Closed-form bounds for an acyclic C₁₃H₁₅ radical in the Hubbard model

The molecule is C₁₃H₁₅, with the SMILES [CH2]C=CC(=C)C=CC=CC=CC=C. Its 13 carbons, numbered in that order, have one π orbital each, and the 12 bonds are 1–2–3–4–5, 6–7–…–13 and 4–6. The Hamiltonian is H = −t Σ hᵢⱼ + U Σ nᵢ↑nᵢ↓, where hᵢⱼ = Σσ (c†ᵢσ cⱼσ + h.c.) hops along a bond. Here t = 1 and U = 3, so energies are in units of t.

We bracket E₀, the lowest energy of this finite lattice model with 13 π electrons, from the bond graph and its spectrum. Working figures are rounded, while bounds come from interval arithmetic.

Bounds are rounded outwards (lower ones down, upper ones up), and working figures to the nearest. Gaps and percentages come from the printed bounds.

The graph is bipartite, with the seven atoms 1, 3, 5, 6, 8, 10 and 12 on one sublattice and six on the other, so by Lieb's theorem the ground state has spin 1/2. Its adjacency matrix A has one zero eigenvalue, and the others are ±x, where y = x² solves y⁶ − 12y⁵ + 54y⁴ − 113y³ + 110y² − 42y + 3 = 0. So x = 2.0333, 1.8292, 1.5024, 1.2005, 0.8545 and 0.3022. Dropping the repulsion gives E₀ ≥ −2Σx ≥ −15.445.

At half filling the repulsion equals 1.5Σ(nᵢ − 1)². Give each atom all of its repulsion and half of each hop. Its d neighbours act as one orbital with hopping √d/2, so that star's lowest energy is 0.75 − √(0.5625 + d). With three of degree 1, nine of degree 2 and one of degree 3, E₀ ≥ −3×0.5000 − 9×0.8508 − 1.1375 = −10.2947.

Langer and Mattis's bound splits H − 9.75 by spin, into two copies of Tσ + 0.75Σsᵢ(nᵢσ − ½), where Tσ is one spin's hopping and sᵢ = 2nᵢ,−σ − 1 = ±1 is conserved. With s the diagonal matrix of those signs, each is at least −½tr√(A² + 0.5625 − 0.75(As + sA)). Changing sign on one sublattice reverses only the last term, so by concavity it can be dropped:
E₀ ≥ 9.75 − tr√(A² + 0.5625) ≈ 9.75 − 2(2.1672 + 1.9770 + 1.6792 + 1.4155 + 1.1370 + 0.8086) − 0.75 = −9.3690, and the certified bound is E₀ ≥ −9.369.

Counting closed walks avoids the eigenvalues. From tr A² = 24, Jensen's inequality gives E₀ ≥ 9.75 − 13√(24/13 + 0.5625) ≥ −10.426. The graph has 12 bonds, 12 two-bond paths, 11 three-bond paths and one three-armed star, so tr A⁴ = 2×12 + 4×12 = 72 and tr A⁶ = 2×12 + 12×12 + 6×11 + 12×1 = 246. The Gauss rule with these moments of y = x² has nodes at the roots of 12y² − 49y + 24, 0.5691 and 3.5142, with weights 7.3630 and 5.6370. It can only overestimate √(y + 0.5625), whose fourth derivative is negative, so E₀ ≥ −9.465, which recovers 91% of the 1.057 that Jensen lost.

For upper bounds, let the two spins fill the negative levels of −A with opposite staggered potentials ±Δ. At Δ = 1, with ω = √(x² + Δ²), each eigenvalue ±x contributes −x²/ω to the hopping energy and Δ/ω to the total staggered moment.

x | eigenvalues | ω | x²/ω | Δ/ω
2.0333 | 2 | 2.2659 | 1.8246 | 0.4413
1.8292 | 2 | 2.0847 | 1.6050 | 0.4797
1.5024 | 2 | 1.8048 | 1.2507 | 0.5541
1.2005 | 2 | 1.5624 | 0.9224 | 0.6400
0.8545 | 2 | 1.3154 | 0.5551 | 0.7602
0.3022 | 2 | 1.0447 | 0.0874 | 0.9572
0.0000 | 1 | 1.0000 | 0.0000 | 1.0000

The hopping energy is −12.4904, and the moment per atom is m = 0.66654. Each atom's double occupancy is (1 − mᵢ²)/4, and uneven moments only lower the total, so this spin-density wave's repulsion is at most 9.75(1 − m²) ≈ 5.4183, and E₀ ≤ −7.072. A self-consistent unrestricted determinant reaches −7.131, with |n↑ − n↓| = 0.81 (5), 0.78 (1, 13), 0.66 (3), 0.65 (6), 0.63 (11), 0.62 (8, 9, 10), 0.61 (7), 0.60 (2, 12) and 0.51 (4) on the atoms in brackets.

A product of singlets puts the two-electron ground state on 2–3, 4–5, 6–7, 8–9, 10–11 and 12–13 (1.5 − √6.25 = −1.0000 each), and leaves one electron on atom 1. The other six bonds average to zero, so E₀ ≤ −6.000.

With the unrestricted determinant, −9.369 ≤ E₀ ≤ −7.131, a gap of 31% of that state's binding energy from separate atoms. Redoing the closed-form constructions at other U gives:

U | E₀ ≥ | ≤ spin-density wave | ≤ product of singlets | gap to the best of these
0.5 | −14.052 | −13.829 | −10.593 | 1.6%
1 | −12.854 | −12.234 | −9.369 | 5.1%
2 | −10.897 | −9.280 | −7.416 | 17%
4 | −8.156 | −5.589 | −4.970 | 46%
8 | −5.189 | −2.946 | −2.832 | 76%
16 | −2.873 | −1.493 | −1.477 | 92%